Finite-size gap criteria for a 4-state chain with a matrix-product ground state

On an infinite chain with the states |0⟩, |1⟩, |2⟩, |3⟩, Ω has amplitudes ⋯A(s₁)A(s₂)⋯, where
A(0) = [[1,0], [0,1]]
A(1) = [[1,1], [−1,−1]]
A(2) = [[1,1], [−1,1]]
A(3) = [[1,0], [−1,1]]
In H = Σhᵢ, each h projects 2 adjacent sites on the kernel of their density matrix in Ω. Bound the bulk gap Δ.

All bounds are rounded outwards (lower ones down, upper ones up). The percentage width comes from the printed bounds, as does the factor after “at least”, which is rounded down.

The entries of A(s₁)A(s₂) give the 2-site states that occur in Ω:
(1,1): |00⟩ + |01⟩ + |02⟩ + |03⟩ + |10⟩ + |20⟩ + |30⟩ + |31⟩ + |32⟩ + |33⟩
(1,2): |01⟩ + |02⟩ + |10⟩ + 2|12⟩ + |13⟩ + |20⟩ + 2|22⟩ + |23⟩ + |31⟩ + |32⟩
(2,1): −|01⟩ − |02⟩ − |03⟩ − |10⟩ − |20⟩ − 2|21⟩ − 2|22⟩ − 2|23⟩ − |30⟩ − 2|31⟩ − 2|32⟩ − 2|33⟩
(2,2): |00⟩ − |01⟩ + |02⟩ + |03⟩ − |10⟩ − 2|12⟩ − |13⟩ + |20⟩ − 2|21⟩ + |23⟩ + |30⟩ − 2|31⟩ + |33⟩
They span 4 of 16 dimensions. Products of length 1 span all 2×2 matrices and 2 sites have exactly 4 zero-energy states. So on any longer stretch those differ only by their end indices, and Ω is the infinite chain's only one. The range of h is the orthogonal complement, spanned by these vectors:
|11⟩
|01⟩ − |10⟩; |02⟩ − |20⟩; |03⟩ − |30⟩; |13⟩ − |22⟩ + |23⟩; |13⟩ − |32⟩ + |33⟩; |00⟩ − |03⟩ − |30⟩ + |33⟩; |00⟩ + |13⟩ + |21⟩ − |31⟩; |02⟩ − |10⟩ + |31⟩ − |32⟩; |12⟩ − |13⟩ − |22⟩ + |23⟩; |00⟩ − |01⟩ − |02⟩ + |13⟩ + |32⟩; |00⟩ + |01⟩ − |20⟩ + |23⟩ − |32⟩

H² is H plus anticommutators, and only those of overlapping terms can be negative. Projectors obey {h₁,h₂} ≥ −c(h₁ + h₂), where c² is the largest eigenvalue x < 1 of h₁h₂. Its distinct blocks with such an x above 0:
On the 63 states connected to |000⟩ h₁ and h₂ have ranks 47 and 47; x = 0.512
So c ≤ 0.716: H² ≥ (1 − 2c)H has coefficient −0.432 and fails.

Finite-size criteria. Let εₘ be the least nonzero level of m consecutive terms. Here ε₄ ≥ 0.1143, so for weights wⱼ the translates of (Σwⱼhⱼ)² sum to at least ε₄(Σwⱼ)²H/4, by Cauchy–Schwarz. That sum counts the products of terms n apart with weight qₙ = Σwⱼwⱼ₊ₙ. Compared with q₁H², it lacks only products of commuting terms, which are ≥ 0, and h² = h bounds its excess.
Knabe's flat weights: w = (1, 1, 1, 1), q = (4, 3, 2, 1), so 3H² + H ≥ (4²/4)·0.1143H, which is empty unless ε₄ > 1/4.
Gosset and Mozgunov's j(m + 1 − j): w = (2, 3, 3, 2), q = (26, 21, 12, 4), so 21H² + 5H ≥ (10²/4)·0.1143H, which is empty unless ε₄ > 1/5.

The transfer map E(X) = ΣA(s)XA(s)ᵀ is [[4,2,2,2], [−3,2,−2,0], [−3,−2,2,0], [3,−1,−1,4]] on X₁₁,X₁₂,X₂₁,X₂₂. From (x − 4)(x − 6)(x² − 2x + 10) = 0 its top eigenvalue is λ = 6, with left eigenvector L = [[6,1], [1,6]] and right R = [[2,−1], [−1,4]]. The next in modulus is 4, so the correlation length is 2.47.

One site has density matrix [[34,−10,36,38], [−10,40,10,−5], [36,10,76,53], [38,−5,53,54]]/204. A single mode Σₓe^(ikx)(Oₓ − ⟨O⟩)Ω is orthogonal to Ω, so Δ is at most its energy f/S, where f and S are the Fourier sums over all x of ⟨O₀†HOₓ⟩ and of the connected Cₓ = ⟨O₀†Oₓ⟩. Cₓ and S come from unrounded values. The 9 best distinct bounds from the |s⟩⟨t|, with k the best multiple of π/2 or π/3 for each O:
O | ⟨O⟩ | C₀, C₁, C₂ | f | k | S | Δ ≤
|0⟩⟨1| | −5/102 | 0.194, 35/1156, 0.0173 | 0.2534 − 0.03826 cos k | 0 | 0.3250 | 0.662
|0⟩⟨2| | 3/17 | 296/867, 161/5202, 0.0191 | 0.5092 − 0.08722 cos k | 0 | 0.5190 | 0.814
|1⟩⟨0| | −5/102 | 0.164, 35/1156, 0.0173 | 0.1630 + 0.02697 cos k | 0 | 0.2956 | 0.643
|1⟩⟨1| | 10/51 | 410/2601, −100/2601, −0.0112 | 0.1248 − 0.06244 cos k | π/2 | 0.1945 | 0.642
|1⟩⟨3| | −5/204 | 0.264, 0.0362, 0.0164 | 0.2735 + 0.009789 cos k | 0 | 0.4083 | 0.694
|2⟩⟨0| | 3/17 | 235/1734, 161/5202, 0.0191 | 0.136 − 0.0197 cos k | 0 | 0.313 | 0.372
|2⟩⟨1| | 5/102 | 0.194, 0.0466, 0.00849 | 0.159 − 0.0338 cos k | 0 | 0.355 | 0.353
|2⟩⟨3| | 53/204 | 0.197, −55/41616, 11/62424 | 0.2366 − 0.06931 cos k | 0 | 0.2282 | 0.734
|3⟩⟨1| | −5/204 | 0.195, 0.0362, 0.0164 | 0.2330 − 0.02373 cos k | 0 | 0.3397 | 0.617
Optimizing a plane wave of one tensor B that replaces the A's on 1, 2, 3, 4 sites (12, 48, 192, 768 parameters, 4 s) gives Δ ≤ 0.0466, 0.0453, 0.0452, 0.0452 at k = 0.

The lower bounds from each length follow, but no length makes a finite-size criterion positive. A semidefinite program also finds a γ for which H² − γH splits into positive m-term pieces and positive distant products, so Δ ≥ γ.
m | largest matrix | εₘ ≥ | unknowns in the program | γ | seconds
2 | 63 | 0.2842 | 67 | fails (≈ −0.026) | 0.06
3 | 255 | 0.1608 | 1771 | 0.0369 | 5
4 | 1023 | 0.1143 | – | not run | 1

So 0.0369 ≤ Δ ≤ 0.0452, a width of 18% of the upper bound. The level ε₄ exceeds Δ by a factor of at least 2.5.

Multiplying A(2) by t and rebuilding h gives these brackets, from γ on 3 terms and B on 3 sites:
t | correlation length | Δ
1/3 | 1.82 | 0.0390 to 0.0506
1/2 | 1.91 | 0.0515 to 0.0596
1 | 2.47 | 0.0369 to 0.0452
2 | 4.85 | 0 to 0.0116
3 | 8.84 | 0 to 0.00327
So t = 1/2 has a larger gap than t = 1/3, despite its longer correlation length.